Exactly solvable pieces for the mixed-spin (1/2, 1) Heisenberg model on the bond-decorated hexagonal close-packed lattice, J = (−1, 3/4)

Spins 1/2 (A sites) and 1 (B and C sites) sit on the infinite hexagonal close-packed lattice with an extra site on every bond. Its 3D cell has 14 sites (A1, A2, B1 to B6, C1 to C6), and B3(0,1,0) is B3 shifted by (0,1,0) cells. Each cell's 24 bonds form two symmetry classes:
class 1, J₁ = −1: A1–B3, A1–B3(0,1,0), A1–B4, A1–B4(1,1,0), A1–B6, A1–B6(−1,0,0), A2–B1, A2–B1(−1,0,0), A2–B2, A2–B2(1,1,0), A2–B5, A2–B5(0,−1,0) (making sheets)
class 2, J₂ = 3/4: A1–C1, A1–C2, A1–C3, A1–C4, A1–C5, A1–C6(−1,0,0), A2–C1(0,−1,1), A2–C2, A2–C3(1,0,1), A2–C4(0,−1,0), A2–C5(0,0,1), A2–C6 (making a connected net)
H = Σ J Sᵢ·Sⱼ counts each bond once, with ħ = 1. Bound the ground-state energy per site, e.

Decimal bounds are rounded outwards (lower ones down, upper ones up). Gaps and percentages come from the printed numbers.

Let cₖ be the mean of ⟨S·S⟩ over class k. The classes have 6/7 and 6/7 bonds per site, so e = −(6/7)c₁ + (9/14)c₂. An operator inequality on a small piece, averaged over its symmetry copies, constrains c₁ and c₂ in any state. Minimizing e under such constraints gives a lower bound. A piece's sites are numbered as listed, and a sum of spins shares its letter with its quantum number.

Single bonds allow −1 ≤ c₁, c₂ ≤ 1/2 for spins 1/2 and 1, so e ≥ −15/14, with the optimum c = (1/2, −1).

Stars.
(a) On the six-arm star {A1, C1, C2, C3, C4, C5, C6(−1,0,0)}, K = S₂+…+S₇ and T = S₁+K give S₁·K = (1/2)T(T+1) − (1/2)K(K+1) − 3/8, with minimum −7/2 at (K, T) = (6, 11/2) (next −3 at (5, 9/2), then −5/2 at (4, 7/2)). Its six bonds of class 2 give 6c₂ ≥ −7/2, which the last optimum's −6 violates.
By c₁ ≤ 1/2 and (a), e = (6/7)(−c₁) + (3/28)(6c₂) ≥ −3/7 − 3/8 = −45/56, now at c = (1/2, −7/12).

Trial states give upper bounds.
Put C1, C2, C3, C4, C5 and C6 down and A1, A2, B1, B2, B3, B4, B5 and B6 up in every cell. Then 0 of 12 and 12 of 12 bonds are antiparallel, so c = (1/2, −1/2) and e ≤ −3/4 = −0.75.
On each antiparallel bond, with i up and j down, now apply exp(−2iθ SˣᵢSʸⱼ), and write s = sin θ, u = cos θ. These gates commute, and a partner of spin S shortens a site's mean spin by u^(2S). Summing 2S over a site's partners gives m = 12 (A1, A2), 0 (B1, B2, B3, B4, B5, B6) and 2 (C1, C2, C3, C4, C5, C6). With g = uᵐ⁻¹, a gated bond's ⟨S·S⟩ is multiplied by gᵢgⱼ + s(gᵢ + gⱼ), and any other's by u^(2S) for each partner that its ends don't share:
  c₁ = (1/2)u¹²
  c₂ = −(1/2)u¹² − (1/2)su − (1/2)su¹¹
At s = 0.07, c ≈ (0.48548, −0.55446) and e ≤ −0.7725.

Each row keeps the pieces above it, except in the last column. Gaps run from the exact fractions above to the −0.7725 of the gated state, relative to its magnitude.
pieces added | inequalities kept for these pieces (the strongest for each left side) | e ≥ | gap | e ≥ from these and single bonds
single bonds | 4 | −1.0715 | 39% | −1.0715
stars | 7 | −0.8036 | 4.0% | −0.8036
Of the inequalities kept in all rows together, six aren't printed above, as no bound in the table needs them.

So −0.8036 ≤ e ≤ −0.7725. The gated state leaves slack 0.0145 in c₁ ≤ 1/2 and 0.1732 in (a). Multiplied by 6/7 and 3/28, that is 40% and 60% of the gap of 0.0311. With e ≤ −0.7725, the inequalities above force c₁ ≥ 0.463; −0.584 ≤ c₂ ≤ −0.535. Separable pairs have c₂ ≥ −1/2, so there are entangled bonds in class 2.